The saturation field of the Hubbard model on the Tasaki square lattice

Spin-½ electrons move on an infinite two-dimensional lattice with sites A, B and C in each cell. Each cell's bonds, with the far end's cell offset in brackets, are of two types:
  α (base): A–A(1,0), A–A(0,1), with t = 1
  β (teeth): A–B, A–C, B–A(1,0), C–A(0,1), with t = 1.4
Coordination numbers are 8 for A, and 2 for B and C.

  H = −Σ_bonds t T_ij + Σ_sites U d_i,

with T_ij = Σ_σ (c†_iσ c_jσ + h.c.), n_i = n_i↑ + n_i↓ and d_i = n_i↑ n_i↓. Here U = 4. There is n = 1 electron per site. A field adds −ω times the total Sᶻ. What is the least ω = ω_c at which the state with all spins up is a ground state?

Bounds are rounded outwards (lower ones down, upper ones up), and Lanczos's values of Δ up. Percentages come from the printed bounds.

A lower bound on ω_c. The polarized state cannot hop, and is an eigenstate of H with energy 0 per site. If one flipped spin changes H by Δ, a dilute gas of them wins for ω < −Δ. Apply S⁻_A, summed over the cells R with phase exp(ik·R) at k = (π, π). Lanczos's recursion from this state has the diagonal elements 0, 4, 4, 4, 4 and squared couplings 31.68, 83506/2475, ≈22.093, ≈37.049. Numbers marked ≈ are rounded from exact fractions, which the later steps use. Two vectors give Δ = 2 − √(4 + 31.68) ≤ −3.9732, and further ones −5.4227, −5.8502 and −6.1496.
A larger basis has every configuration, up to translation, that H reaches in a few steps from a flip within one site. With 143 of them, the lowest Δ is about −4.691 at k = (0, 0), −4.887 at (0, π/2), −5.118 at (0, π), −4.908 at (π/3, π/3), −5.611 at (2π/3, 2π/3), −5.586 at (π, π/2) and −6.064 at (π, π). At k = (π, π) the proved bounds are:
steps | configurations | ω_c is at least
1 | 15 | 4.1617
2 | 59 | 5.5677
3 | 143 | 6.0640
4 | 263 | 6.2694
6 | 611 | 6.4187
7 | 839 | 6.4481
The flip can also fall apart. A hole at k = (π, π) changes H by at most −4.0000, and a distant down electron at k = (0, 0) by at most −2.4362, so ω_c ≥ 6.4362, which is no better.

An upper bound. Spread the terms of one cell of H − ωSᶻ − μ Σ n_i over equivalent places in a cluster operator h, or in several (I, II, …). The whole is then a positive sum of symmetric copies of these, so if all spins up is lowest in each, it is an exact ground state. The table has the least ω for which this was proved, with each type of term's total shared equally and with the shares optimized. In equal sharing, each of several clusters counts once for every symmetric copy that it has per cell. The equivalent sites are B ~ C. Sites are named by position, so B10 is site B of cell (1,0).
row | sites | bonds | equal weights | optimized | excess over 6.4481 | seconds
(a) | A00 B00; A00 A01 | 1β; 1α | 14.125 | 10.675 | 66% | <0.1
(b) | A00 B00 A10 | 1α 2β | 8.171 | 8.171 | 27% | <0.1
(c) | A00 B00 C00 A01 | 1α 3β | 9.087 | 8.171 | 27% | 0.1
(d) | A00 B00 C00 A01 A10 | 2α 4β | 8.740 | 7.712 | 20% | 0.2
(e) | A00 B00 A01 B01 A10 A11 | 4α 4β | 7.564 | 7.491 | 16% | 0.4
(f) | A01 B01 A10 C10 A11 B11 | 2α 5β | 9.611 | 7.712 | 20% | 0.7
(g) | A00 B00 C00 A01 B01 A10 A11 | 4α 6β | 7.572 | 7.471 | 16% | 2
(h) | A01 B01 A10 C10 A11 B11 A21 | 3α 6β | 9.848 | 7.449 | 16% | 1

Row (a), with sites numbered from 1 as listed, has bonds β 12 in I and α 12 in II. At ω = 10.68 and μ = 2, take
  h on I = −5.6 T_12 − 0.247 d_1 + 8 d_2 + 0.123 n_1 − 4 n_2 − 4.524 Sᶻ_1 − 21.36 Sᶻ_2.
  h on II = −2 T_12 + 4.247(d_1 + d_2)/2 − 2.123(n_1 + n_2)/2 − 6.156(Sᶻ_1 + Sᶻ_2)/2.
All spins up has −16.819 and −5.201. With Sᶻ lower by ½, 1, 3/2, … the lowest levels exceed that by about 0.002, 0.004, 15.35, 25.88 on I; 0.60, 0.001, 3.68, 6.16 on II. So ω_c ≤ 10.68. The table's 10.675 has a separate certificate, not shown, with less rounded coefficients.

Row (b) has bonds α 13, β 12 23. At ω = 8.18 and μ = −0.085, take
  h = −2 T_13 − 5.6(T_12 + T_23)/2 + 4(d_1 + d_3)/2 + 8 d_2 + 0.085(n_1 + n_3)/2 + 0.17 n_2 − 8.18(Sᶻ_1 + Sᶻ_3)/2 − 16.36 Sᶻ_2.
All spins up has −12.015. The levels exceed that by about 0.003, 0.005, 0.81, 5.16, 14.60, 24.54. So ω_c ≤ 8.18. The table's 8.171 has a separate certificate.

Row (d) has bonds α 14 15, β 12 13 25 34. At ω = 7.72 and μ = 0.243, take
  h = −2(T_14 + T_15)/2 − 2.823(T_12 + T_13)/2 − 2.777(T_25 + T_34)/2 + 2.572 d_1 + 1.428(d_4 + d_5)/2 + 8(d_2 + d_3)/2 − 0.464 n_1 + 0.221(n_4 + n_5)/2 − 0.486(n_2 + n_3)/2 − 3.855 Sᶻ_1 − 3.865(Sᶻ_4 + Sᶻ_5)/2 − 15.44(Sᶻ_2 + Sᶻ_3)/2.
All spins up has −12.309. The levels exceed that by about 0.001, 0.003, 0.14, 0.90, 1.71, 4.68, 8.78, 13.55, 18.28, 23.16. So ω_c ≤ 7.72. The table's 7.712 has a separate certificate.

Row (e) has bonds α 13 15 36 56, β 12 25 34 46. At ω = 7.5 and μ = 0.255, take
  h = −0.716(T_13 + T_56)/2 − 1.284(T_15 + T_36)/2 − 5.6(T_12 + T_25 + T_34 + T_46)/4 + 4(d_1 + d_3 + d_5 + d_6)/4 + 8(d_2 + d_4)/2 − 0.255(n_1 + n_3 + n_5 + n_6)/4 − 0.51(n_2 + n_4)/2 − 7.5(Sᶻ_1 + Sᶻ_3 + Sᶻ_5 + Sᶻ_6)/4 − 15(Sᶻ_2 + Sᶻ_4)/2.
All spins up has −12.015. The levels exceed that by about 0.001, 0.003, 0.005, 0.53, 0.81, 1.22, 2.49, 4.49, 8.99, 13.48, 18.00, 22.50. So ω_c ≤ 7.5. The table's 7.491 has a separate certificate.

Row (h) is best, and equal weights reach only 7.564. Result: 6.4481 ≤ ω_c ≤ 7.449. So no larger complex can lie more than 1.0009 per flip below the best of the trial states. The upper bound comes from row (h), by a separate certificate that is not shown.